Is the CCSD density matrix that of any state? Cyclobutanone (C₄H₆O) with C1–O at 1.4 Å, (10e, 9o)

The model geometry is C2v, with these bond lengths in Å: C1–O 1.20; C1–C2, C1–C4 1.51; C2–C3, C3–C4 1.54; C2–H1, C2–H2, C4–H5, C4–H6 1.09; C3–H3, C3–H4 1.09. Angles: C4–C3–C2 90°, H3–C3–C2 114°, H1–C2–C3 116°. Dihedrals: H1–C2–C3–C4 116°, C4–C3–C2–C1 0°, O–C1–C2–C3 180°, H3–C3–C2–C1 about 116°. From there C1–O is set to 1.4 Å, the pieces moving rigidly. H is the Coulomb Hamiltonian of 10 electrons in the 9 natural orbitals of a ¹A₁ CASSCF/6-31G solution, with 14 inner orbitals (7 a₁, 1 a₂, 2 b₁, 4 b₂) kept full. This finite model is defined by its integrals in double precision, and its lower bounds say nothing about the continuum.

Orbitals (C2v labels; main atomic weights):
1 (a₁): O 2s
2 (a₁): σ(C1–C2, C1–C4); C2/C4 2p 43%, C1 2s 41%
3 (b₂): σ(C1–C2, C1–C4); C1 2p 47%, C2/C4 2p 43%
4 (a₁): σ(C1–O); O 2p 63%, C1 2p 27%
5 (b₁): π(C1–O); O 2p 65%, C1 2p 34%
6 (b₁): π*(C1–O); C1 2p 60%, O 2p 35%
7 (a₁): σ*(C1–O); O 2p 31%, C1 2s 29%, C1 2p 23%
8 (b₂): σ*(C1–C2, C1–C4); C1 2p 45%, C2/C4 2p 34%
9 (a₁): σ*(C1–C2, C1–C4); C2/C4 2p 37%, C1 2p 30%, C1 2s 18%

The determinant Φ with occupations |222220000⟩ lies at −229.6413 hartree. E is H's lowest singlet eigenvalue, in millihartree (mEh) from there, and −E will be called the correlation energy. Which positivity conditions do the CCSD moments break, and does that take the CCSD energy below E?

Energy bounds are rounded outwards (lower ones down, upper ones up), and the Hartree–Fock, MP2, CCSD and CCSD(T) energies towards E. The bounds' gaps, and the percentages that follow, come from the printed numbers.

⟨H⟩ is linear in the one- and two-electron density matrices (the moments), so its minimum under conditions that every state obeys is a lower bound, here certified in interval arithmetic. The minimizing moments are called the optimum. With annihilators a, occupations n = a†a and their total N, ⟨B†B⟩ ≥ 0 for any linear combination B of monomials aa (D), a†a† (Q) or a†a (G). For aaa (T1) or a†aa (T2), the three-electron terms cancel in ⟨B†B + BB†⟩ ≥ 0. The moments are spin-invariant, and obey the sum rules ⟨X(N − 10)⟩ = ⟨XS_z⟩ = 0 for X = 1 or a†a.

Full CI (1,436 ¹A₁ functions) gives a state Ψ with the leading weights |222220000⟩ 0.903, |222202000⟩ 0.041, |222111100⟩ 0.019, |222020200⟩ 0.0071, |211220011⟩ 0.0049, |220220020⟩ 0.0048. Ψ proves E ≤ −151.551 and is numerically exact, so a lower bound's gap to that is its own slack. MP2, CCSD (iterated from the CISD amplitudes) and CCSD(T) are floating-point values for the same H, on the restricted Hartree–Fock solution that Φ relaxes to. Its HOMO–LUMO gap is 0.64 hartree. In mEh from Φ, it lies at −1.787, MP2 at −127.346, CCSD at −148.454 and CCSD(T) at −150.538.

The CCSD moments are symmetrized matrix elements between its left (Λ) and right states. They obey the sum rules and give its energy, but since the two states differ, squares need not be positive. Like the optima, they are uncertified. In this selection, n with no arrow counts both spins, and S is an orbital's spin.
rounded mean of | Ψ | CCSD | DQG+T1+T2 | DQG
n₁ | 1.998 | 1.998 | 1.998 | 1.996
n₂ | 1.980 | 1.981 | 1.980 | 1.969
n₃ | 1.975 | 1.976 | 1.975 | 1.969
n₄ | 1.957 | 1.960 | 1.956 | 1.952
n₅ | 1.888 | 1.895 | 1.888 | 1.876
n₆ | 0.115 | 0.108 | 0.115 | 0.128
n₇ | 0.045 | 0.042 | 0.047 | 0.052
n₈ | 0.022 | 0.022 | 0.023 | 0.030
n₉ | 0.019 | 0.019 | 0.020 | 0.027
a†₆↑a†₆↓a₅↓a₅↑ | −0.200 | −0.196 | −0.200 | −0.206
a†₇↑a†₇↓a₄↓a₄↑ | −0.090 | −0.088 | −0.092 | −0.097
a†₈↑a†₈↓a₃↓a₃↑ | −0.072 | −0.072 | −0.072 | −0.076
S₄·S₇ | −0.013 | −0.012 | −0.013 | −0.015
S₅·S₆ | −0.012 | −0.011 | −0.012 | −0.011

An eigenvalue is the least value of a condition's mean square over B with coefficients of norm 1. For the CCSD moments:
condition | eigenvalue | its operator B
D | −0.00022 | 0.84 a₇↓a₇↑ − 0.45 a₆↓a₆↑ − 0.17 a₉↓a₇↑ + 0.17 a₉↑a₇↓ + 0.13 a₉↓a₉↑ + …
Q | −0.00027 | 0.76 a†₅↑a†₅↓ − 0.61 a†₄↑a†₄↓ + 0.14 a†₆↑a†₆↓ − 0.12 a†₂↑a†₂↓ + …
G | −0.00024 | 0.53 a†₄↑a₇↑ − 0.53 a†₄↓a₇↓ + 0.38 a†₅↑a₆↑ − 0.38 a†₅↓a₆↓ − 0.17 a†₃↑a₈↑ + …
T1 | −0.00021 | 0.69 a₇↑a₆↓a₁↑ − 0.68 a₇↓a₆↑a₁↑ − 0.14 a₉↑a₆↓a₁↑ + 0.14 a₉↓a₆↑a₁↑ + …
T2 | −0.00067 | 0.48 n₆↑a₅↑ + 0.42 n₆↓a₅↑ − 0.32 a†₇↑a₆↑a₄↑ − 0.29 n₅↓a₅↑ − 0.28 a†₅↓a₆↓a₆↑ + …

CCSD violates D, for example on orbitals 3 [σ(C1–C2, C1–C4)], 5 [π(C1–O)], 6 [π*(C1–O)] and 8 [σ*(C1–C2, C1–C4)]. Take B₁ = a₅↓a₃↑, B₂ = a₅↑a₃↓ and B₃ = a₈↓a₆↑.
rounded mean of | Ψ | CCSD
B₁†B₁ = n₃↑n₅↓ | 0.93270 | 0.93576
B₂†B₂ = n₃↓n₅↑ | 0.93270 | 0.93576
B₃†B₃ = n₆↑n₈↓ | 0.00108 | 0.00043
B₁†B₂ = a†₃↑a†₅↓a₅↑a₃↓ | −0.00042 | −0.00044
B₁†B₃ = a†₃↑a†₅↓a₈↓a₆↑ | −0.01464 | −0.01478
B₂†B₃ = a†₃↓a†₅↑a₈↓a₆↑ | 0.01486 | 0.01461
For B = B₁ − B₂ + 55B₃, the last column gives ⟨B†B⟩ = 0.93576 + 0.93576 + 3025×0.00043 + 2×0.00044 − 110×0.01478 − 110×0.01461 = −0.05975, against 1.88824 in Ψ.

CCSD violates Q, for example on orbitals 5 [π(C1–O)], 6 [π*(C1–O)] and 7 [σ*(C1–O)]. Take B₁ = a†₇↑a†₇↓, B₂ = a†₆↑a†₆↓ and B₃ = a†₅↑a†₅↓.
rounded mean of | Ψ | CCSD
B₁†B₁ = (1−n₇↑)(1−n₇↓) = 1 − n₇↑ − n₇↓ + n₇↑n₇↓ | 0.96447 | 0.96700
B₂†B₂ = (1−n₆↑)(1−n₆↓) = 1 − n₆↑ − n₆↓ + n₆↑n₆↓ | 0.93076 | 0.93494
B₃†B₃ = (1−n₅↑)(1−n₅↓) = 1 − n₅↑ − n₅↓ + n₅↑n₅↓ | 0.04434 | 0.04131
B₁†B₂ = a₇↓a₇↑a†₆↑a†₆↓ = a†₆↑a†₆↓a₇↓a₇↑ | 0.00576 | 0.00604
B₁†B₃ = a₇↓a₇↑a†₅↑a†₅↓ = a†₅↑a†₅↓a₇↓a₇↑ | −0.01736 | −0.01817
B₂†B₃ = a₆↓a₆↑a†₅↑a†₅↓ = a†₅↑a†₅↓a₆↓a₆↑ | −0.20027 | −0.19633
For B = B₁ + 8B₂ + 38B₃, the last column gives ⟨B†B⟩ = 0.96700 + 64×0.93494 + 1444×0.04131 + 16×0.00604 − 76×0.01817 − 608×0.19633 = −0.19812, against 1.56871 in Ψ.

CCSD violates G, for example on orbitals 4 [σ(C1–O)], 5 [π(C1–O)], 6 [π*(C1–O)] and 7 [σ*(C1–O)]. Take B₁ = a†₆↑a₄↓, B₂ = a†₇↑a₅↓ and B₃ = a†₅↑a₇↓.
rounded mean of | Ψ | CCSD
B₁†B₁ = n₄↓(1−n₆↑) = n₄↓ − n₄↓n₆↑ | 0.92966 | 0.93299
B₂†B₂ = n₅↓(1−n₇↑) = n₅↓ − n₅↓n₇↑ | 0.92966 | 0.93285
B₃†B₃ = (1−n₅↑)n₇↓ = n₇↓ − n₅↑n₇↓ | 0.00843 | 0.00642
B₁†B₂ = a†₄↓a₆↑a†₇↑a₅↓ = −a†₄↓a†₇↑a₆↑a₅↓ | −0.00264 | −0.00277
B₁†B₃ = a†₄↓a₆↑a†₅↑a₇↓ = a†₄↓a†₅↑a₇↓a₆↑ | −0.07881 | −0.07577
B₂†B₃ = a†₅↓a₇↑a†₅↑a₇↓ = −a†₅↑a†₅↓a₇↓a₇↑ | 0.01736 | 0.01817
For B = 4B₁ − B₂ + 47B₃, the last column gives ⟨B†B⟩ = 16×0.93299 + 0.93285 + 2209×0.00642 + 8×0.00277 − 376×0.07577 − 94×0.01817 = −0.13287, against 3.18281 in Ψ.

CCSD violates T1, for example on orbitals 1 [O 2s], 2 [σ(C1–C2, C1–C4)], 4 [σ(C1–O)], 5 [π(C1–O)], 6 [π*(C1–O)] and 7 [σ*(C1–O)]. Take B₁ = a₅↑a₂↑a₁↑, B₂ = a₅↑a₄↑a₁↑ and B₃ = a₇↑a₆↑a₁↑ (braces are anticommutators).
rounded mean of | Ψ | CCSD
{B₁†, B₁} = n₁↑n₂↑n₅↑ + (1−n₁↑)(1−n₂↑)(1−n₅↑) = 1 − n₁↑ − n₂↑ − n₅↑ + n₁↑n₂↑ + n₁↑n₅↑ + n₂↑n₅↑ | 0.933559 | 0.936957
{B₂†, B₂} = n₁↑n₄↑n₅↑ + (1−n₁↑)(1−n₄↑)(1−n₅↑) | 0.925945 | 0.929119
{B₃†, B₃} = n₁↑n₆↑n₇↑ + (1−n₁↑)(1−n₆↑)(1−n₇↑) | 0.004547 | 0.002450
{B₁†, B₂} = [n₁↑n₅↑ − (1−n₁↑)(1−n₅↑)]a†₂↑a₄↑ = −(1 − n₁↑ − n₅↑)a†₂↑a₄↑ | 0.000501 | 0.000493
{B₁†, B₃} = [n₁↑ + (1−n₁↑)]a†₂↑a†₅↑a₇↑a₆↑ = a†₂↑a†₅↑a₇↑a₆↑ | −0.008705 | −0.008738
{B₂†, B₃} = [n₁↑ + (1−n₁↑)]a†₄↑a†₅↑a₇↑a₆↑ = a†₄↑a†₅↑a₇↑a₆↑ | −0.050820 | −0.047156
For B = B₁ + 5B₂ + 94B₃, the last column gives ⟨B†B + BB†⟩ = 0.936957 + 25×0.929119 + 8836×0.002450 + 10×0.000493 − 188×0.008738 − 940×0.047156 = −0.151322, against 14.857146 in Ψ.

The lower bounds L are:
conditions | L | gap over −E | seconds
DQ | −752.964 | 397% | 0.1
DQG | −174.177 | 15% | 0.2
DQG+T1 | −159.743 | 5.4% | 0.5
DQG+T1+T2 | −152.493 | 0.62% | 4.1
Each comes with an identity ⟨H⟩ − L = a sum of squares, which holds for any moments that obey the sum rules. Split by condition, the certificates found give, in mEh:
certificate | moments | D | Q | G | T1 | T2 | rounding | ⟨H⟩ − L
DQ | Ψ | 249.795 | 351.618 | – | – | – | 0.000 | 601.413
DQ | CCSD | 249.390 | 355.119 | – | – | – | 0.001 | 604.510
DQG | Ψ | 1.925 | 3.404 | 17.296 | – | – | 0.001 | 22.626
DQG | CCSD | 1.897 | 3.611 | 20.215 | – | – | 0.000 | 25.723
DQG+T1 | Ψ | 0.136 | 0.817 | 2.978 | 4.260 | – | 0.001 | 8.192
DQG+T1 | CCSD | 0.148 | 0.797 | 6.334 | 4.009 | – | 0.001 | 11.289
DQG+T1+T2 | Ψ | 0.010 | 0.020 | 0.209 | 0.000 | 0.702 | 0.001 | 0.942
DQG+T1+T2 | CCSD | 0.013 | 0.093 | 0.924 | 0.000 | 3.009 | 0.000 | 4.039

CCSD is at least 3.097 mEh above E (about 2.0% of −E), although no state has its moments. CCSD(T) is at least 1.013 mEh above E (about 0.67% of −E). MP2 is at least 24.205 mEh above E (about 16% of −E).